A conformal image of the disc, of degree 7

The region is the image of |z| < 1 under f = z + z²/2 + z³/3 + z⁴/4 + z⁵/5 + z⁶/9 + 2z⁷/21. Bound the lowest eigenvalue λ of the continuum −∇² with a hard wall.

Bounds are rounded outwards (lower ones down, upper ones up). Gaps and percentages come from the printed bounds.

Here f′ = 1 + z + z² + z³ + z⁴ + 2z⁵/3 + 2z⁶/3. As (1 − z)f′ = 1 − z⁵/3 − 2z⁷/3 has a positive real part, f is close-to-convex and so one-to-one (Kaplan). Pulled back to the disc, with z = r exp(iθ), the problem is −∇²ψ = λ|f′|²ψ. The area is π(1 + 1/2 + 1/3 + 1/4 + 1/5 + 2/27 + 4/63) ≤ 2.42090π, so with j = 2.4048255…, Faber–Krahn gives λ ≥ j²/2.42090 ≥ 2.388. The trial state 1 − r² gives λ ≤ 1/(1/6 + 1/24 + 1/60 + 1/120 + 1/210 + 1/756 + 1/1134) ≤ 4.162. The torsion function solves −∇²w₁ = |f′|² term by term:

source | term of w₁ | ∫source×w₁/π
1 | (1 − r²)/4 | 23/108
r² | (1 − r⁴)/16 | 0.0764440
r⁴ | (1 − r⁶)/36 | 0.0400708
r⁶ | (1 − r⁸)/64 | 0.0248503
r⁸ | (1 − r¹⁰)/100 | 0.0169782
4r¹⁰/9 | (1 − r¹²)/324 | 0.0054932
4r¹²/9 | (1 − r¹⁴)/441 | 0.0041828
2r × cos θ | (r − r³)/4 × cos θ | 5/56
2r³ × cos θ | (r − r⁵)/12 × cos θ | 0.0471414
2r⁵ × cos θ | (r − r⁷)/24 × cos θ | 0.0293706
2r⁷ × cos θ | (r − r⁹)/40 × cos θ | 0.0201308
4r⁹/3 × cos θ | (r − r¹¹)/90 × cos θ | 0.0097925
8r¹¹/9 × cos θ | (r − r¹³)/189 × cos θ | 0.0049797
2r² × cos 2θ | (r² − r⁴)/6 × cos 2θ | 7/216
2r⁴ × cos 2θ | (r² − r⁶)/16 × cos 2θ | 61/3024
2r⁶ × cos 2θ | (r² − r⁸)/30 × cos 2θ | 0.0138139
4r⁸/3 × cos 2θ | (r² − r¹⁰)/72 × cos 2θ | 0.0067145
4r¹⁰/3 × cos 2θ | (r² − r¹²)/105 × cos 2θ | 0.0051182
2r³ × cos 3θ | (r³ − r⁵)/8 × cos 3θ | 1/72
2r⁵ × cos 3θ | (r³ − r⁷)/20 × cos 3θ | 0.0094709
4r⁷/3 × cos 3θ | (r³ − r⁹)/54 × cos 3θ | 0.0045880
4r⁹/3 × cos 3θ | (r³ − r¹¹)/84 × cos 3θ | 0.0034877
2r⁴ × cos 4θ | (r⁴ − r⁶)/10 × cos 4θ | 11/1800
4r⁶/3 × cos 4θ | (r⁴ − r⁸)/36 × cos 4θ | 0.0029468
4r⁸/3 × cos 4θ | (r⁴ − r¹⁰)/63 × cos 4θ | 0.0022319
4r⁵/3 × cos 5θ | (r⁵ − r⁷)/18 × cos 5θ | 1/648
4r⁷/3 × cos 5θ | (r⁵ − r⁹)/42 × cos 5θ | 0.0011653
4r⁶/3 × cos 6θ | (r⁶ − r⁸)/21 × cos 6θ | 1/1764

The last column adds up to m₁ ≤ 0.70591. The disc with the same torsional rigidity πm₁ has a lower level (Kohler-Jobin), so λ ≥ j²/√(8m₁) ≥ 2.4335. Iterate −∇²wₙ₊₁ = |f′|²wₙ exactly, with mₙ = ∫|f′|²wₙ/π and m₀ = area/π. Then wₙ has the energy m₂ₙ₋₁/m₂ₙ, an upper bound, and the variance m₂ₙ₋₂/m₂ₙ − (m₂ₙ₋₁/m₂ₙ)². From below, Payne–Rayner's (∫ψ)² ≥ (4π/λ)∫ψ² gives λ²ⁿ⁺¹ ≥ 4/m₂ₙ, and Temple can use λ₂ ≥ 4.77, twice Faber–Krahn's bound (Krahn–Szegő).

n | m₂ₙ₋₁ | m₂ₙ | variance | Payne–Rayner | Temple | upper | Temple's gap/upper | time so far
1 | 0.70590954 | 0.27706650 | 2.2463 | 2.4349 | 1.536 | 2.5478 | 40% | 4 ms
2 | 0.11231238 | 0.045768925 | 0.032 | 2.4451 | 2.440 | 2.454 | 0.57% | 30 ms
3 | 0.018669605 | 0.0076169281 | 0.00111 | 2.4468 | 2.45058 | 2.451068 | 0.020% | 0.1 s

The best mixtures of the first two, three and four iterates put λ in [2.4447, 2.4515], [2.450941, 2.450960] and [2.450957, 2.450959]. Against the last upper bound, Faber–Krahn is 2.6% too low, and Kohler-Jobin 0.71%.